Effective mass along ∇x from the ground state's density, in a simple cubic lattice with space group P2₁3

In the infinite continuum, H = −∇² + (∇²√ρ)/√ρ has ground state √ρ, where

ρ = 1 − 0.08 C₁ + 0.2 C₂ − 0.1 C₃
C₁ = sin(x + y) + sin(x − y) + cyclic
C₂ = cos x cos y cos z
C₃ = cos 2x + cos 2y + cos 2z

For small k along ∇x the lowest band is φ|k|². Bound φ = m/m*, which is also a mean-field condensate's superfluid fraction at this density. “+ cyclic” adds the two images, under x → y → z → x, of all the terms before it in its sum.

Bounds are rounded outwards (lower ones down, upper ones up). Percentages come from the printed numbers.

For periodic u, the state √ρ exp(iκ(x + u)) has energy κ²J, where J = ⟨ρ|∇(x + u)|²⟩ is a mean over the cell. The best u is exact to order κ², so φ = min J. Subdividing the cell proves 0.43 ≤ ρ ≤ 1.4, so φ ≥ 0.43. By Cauchy–Schwarz, any conserved current also gives a lower bound. A uniform one gives φ ≥ 1/⟨1/ρ⟩ ≥ 0.95, and straight streamlines (Leggett) the mean of each line's harmonic mean, φ ≥ 0.97. At fixed x, ρ averages to 1 − 0.1 cos 2x, so the best u(x) gives the harmonic mean of that, φ ≤ 0.995.

Any u has a residual r = ∇·ρ∇(x + u), and correcting it would lower J by exactly ⟨r (−∇·ρ∇)⁻¹ r⟩. Replacing ρ there by its extremes puts the minimum between J − R/0.43 and J − R/1.4, where R = ⟨r (−∇²)⁻¹ r⟩. These 29 waves are needed, with −∇²f = tf:

wave | t | mean square
f₁ = cos x cos y | 2 | 1/4
f₂ = sin x sin z | 2 | 1/4
f₃ = sin x cos y cos z | 3 | 1/8
f₄ = sin 2x | 4 | 1/2
f₅ = cos z | 1 | 1/2
f₆ = cos y sin z | 2 | 1/4
f₇ = cos 2x cos z | 5 | 1/4
f₈ = sin x sin 2y | 5 | 1/4
f₉ = cos 2y cos z | 5 | 1/4
f₁₀ = sin 2x sin y cos z | 6 | 1/8
f₁₁ = cos 2x cos y sin z | 6 | 1/8
f₁₂ = sin x cos 2y sin z | 6 | 1/8
f₁₃ = cos x sin 2y cos z | 6 | 1/8
f₁₄ = cos x cos y cos 2z | 6 | 1/8
f₁₅ = sin x sin y sin 2z | 6 | 1/8
f₁₆ = sin 2x cos 2y | 8 | 1/4
f₁₇ = sin 2x cos 2z | 8 | 1/4
f₁₈ = cos 2x cos 2y cos z | 9 | 1/8
f₁₉ = sin 2x cos y sin 2z | 9 | 1/8
f₂₀ = sin x sin 2y cos 2z | 9 | 1/8
f₂₁ = cos 3x cos y | 10 | 1/4
f₂₂ = sin 3x sin z | 10 | 1/4
f₂₃ = cos x cos 3y | 10 | 1/4
f₂₄ = sin x sin 3z | 10 | 1/4
f₂₅ = sin 3x cos y cos z | 11 | 1/8
f₂₆ = sin x cos 3y cos z | 11 | 1/8
f₂₇ = sin x cos y cos 3z | 11 | 1/8
f₂₈ = sin 2x cos 2y cos 2z | 12 | 1/8
f₂₉ = sin 4x | 16 | 1/2

∇x·∇C₁ = 2 f₁ − 2 f₂, ∇x·∇C₂ = −f₃ and ∇x·∇C₃ = −2 f₄. So u = 0 has r = −0.16 f₁ + 0.16 f₂ − 0.2 f₃ + 0.2 f₄ and R = 0.16²×(1/4)/2 + 0.16²×(1/4)/2 + 0.2²×(1/8)/3 + 0.2²×(1/2)/4 ≈ 0.013067, giving 0.969 ≤ φ ≤ 0.991, which gains nothing from below. Next vary u in f₁, f₂, f₃ and f₄.

−∇·(C₁∇f₁) = f₄ + f₆ + 3 f₁₁ + 3 f₁₃ + 2 f₁₆
−∇·(C₂∇f₁) = (1/2) f₇ + (1/2) f₉ + f₁₈
−∇·(C₃∇f₁) = 2 f₁₄ + 2 f₂₁ + 2 f₂₃
−∇·(C₁∇f₂) = f₄ + f₆ − 3 f₁₁ + 3 f₁₅ − 2 f₁₇
−∇·(C₂∇f₂) = f₁₉
−∇·(C₃∇f₂) = 2 f₁₂ + 2 f₂₂ + 2 f₂₄
−∇·(C₁∇f₃) = (1/2) f₅ − (3/2) f₇ + (3/2) f₈ + (3/2) f₉ − (5/2) f₁₈ + (5/2) f₁₉ + (5/2) f₂₀
−∇·(C₂∇f₃) = (1/4) f₄ + (1/2) f₁₆ + (1/2) f₁₇ + (3/4) f₂₈
−∇·(C₃∇f₃) = (1/2) f₃ + (5/2) f₂₅ + (5/2) f₂₆ + (5/2) f₂₇
−∇·(C₁∇f₄) = 2 f₁ + 2 f₂ + 8 f₁₀ − 6 f₂₁ + 6 f₂₂
−∇·(C₂∇f₄) = f₃ + 3 f₂₅
−∇·(C₃∇f₄) = 4 f₁₆ + 4 f₁₇ + 4 f₂₉

With coefficients c₁, c₂, c₃ and c₄, J = 1 + 0.08 c₁ − 0.08 c₂ + 0.05 c₃ − 0.2 c₄ + 0.5 c₁² − 0.08 c₁c₄ + 0.5 c₂² − 0.08 c₂c₄ + 0.36875 c₃² + 0.05 c₃c₄ + 2 c₄². Near its minimum, u = −0.076 f₁ + 0.084 f₂ − 0.071 f₃ + 0.051 f₄ has J ≈ 0.986713 and
r = 0.00016 f₁ + 0.00016 f₂ − 0.00075 f₃ + 0.00019 f₄ − 0.00284 f₅ + 0.00064 f₆ + 0.01612 f₇ − 0.00852 f₈ − 0.00092 f₉ + 0.03264 f₁₀ − 0.0384 f₁₁ + 0.0168 f₁₂ − 0.01824 f₁₃ − 0.0152 f₁₄ + 0.02016 f₁₅ + 0.01534 f₁₆ + 0.01406 f₁₇ + 0.0294 f₁₈ − 0.031 f₁₉ − 0.0142 f₂₀ − 0.03968 f₂₁ + 0.04128 f₂₂ − 0.0152 f₂₃ + 0.0168 f₂₄ − 0.04835 f₂₅ − 0.01775 f₂₆ − 0.01775 f₂₇ + 0.01065 f₂₈ + 0.0204 f₂₉.
Then R ≈ 0.000284 (its largest parts being 15% from f₂₂, 14% from f₂₁ and 11% from f₁₁), so 0.98605 ≤ φ ≤ 0.98652. The best u has the symmetry of ∇x·∇ρ, and all such waves up to a cutoff give:

symmetrized waves in u | J ≤ | φ ≥ | φ ≤ | width/(1 − φ) | time
8 with t ≤ 4 | 0.98671 | 0.98605 | 0.98651 | 3.4% | 1 ms
20 with t ≤ 6 | 0.98662 | 0.98616 | 0.98648 | 2.4% | 1 ms
45 with t ≤ 12 | 0.986421 | 0.986363 | 0.986403 | 0.29% | 1 ms
109 with t ≤ 21 | 0.9863946 | 0.9863906 | 0.9863934 | 0.021% | 2 ms
255 with t ≤ 38 | 0.98639266 | 0.98639253 | 0.98639262 | 0.00066% | 5 ms

So 1.01379509 ≤ m*/m ≤ 1.01379519. Second order in ρ − 1 gives 1 − 0.013067, which is provably too high, by about 4.0% of 1 − φ.

Changing the modulation gives:

ρ | second order | certified φ
1 − 0.04 C₁ + 0.1 C₂ − 0.05 C₃ | 0.9967 | [0.9966, 0.9967]
1 + 0.2 C₂ − 0.1 C₃ | 0.9933 | [0.9930, 0.9931]
1 − 0.08 C₁ − 0.1 C₃ | 0.9886 | [0.9883, 0.9884]
1 − 0.08 C₁ + 0.2 C₂ | 0.9919 | [0.9918, 0.9919]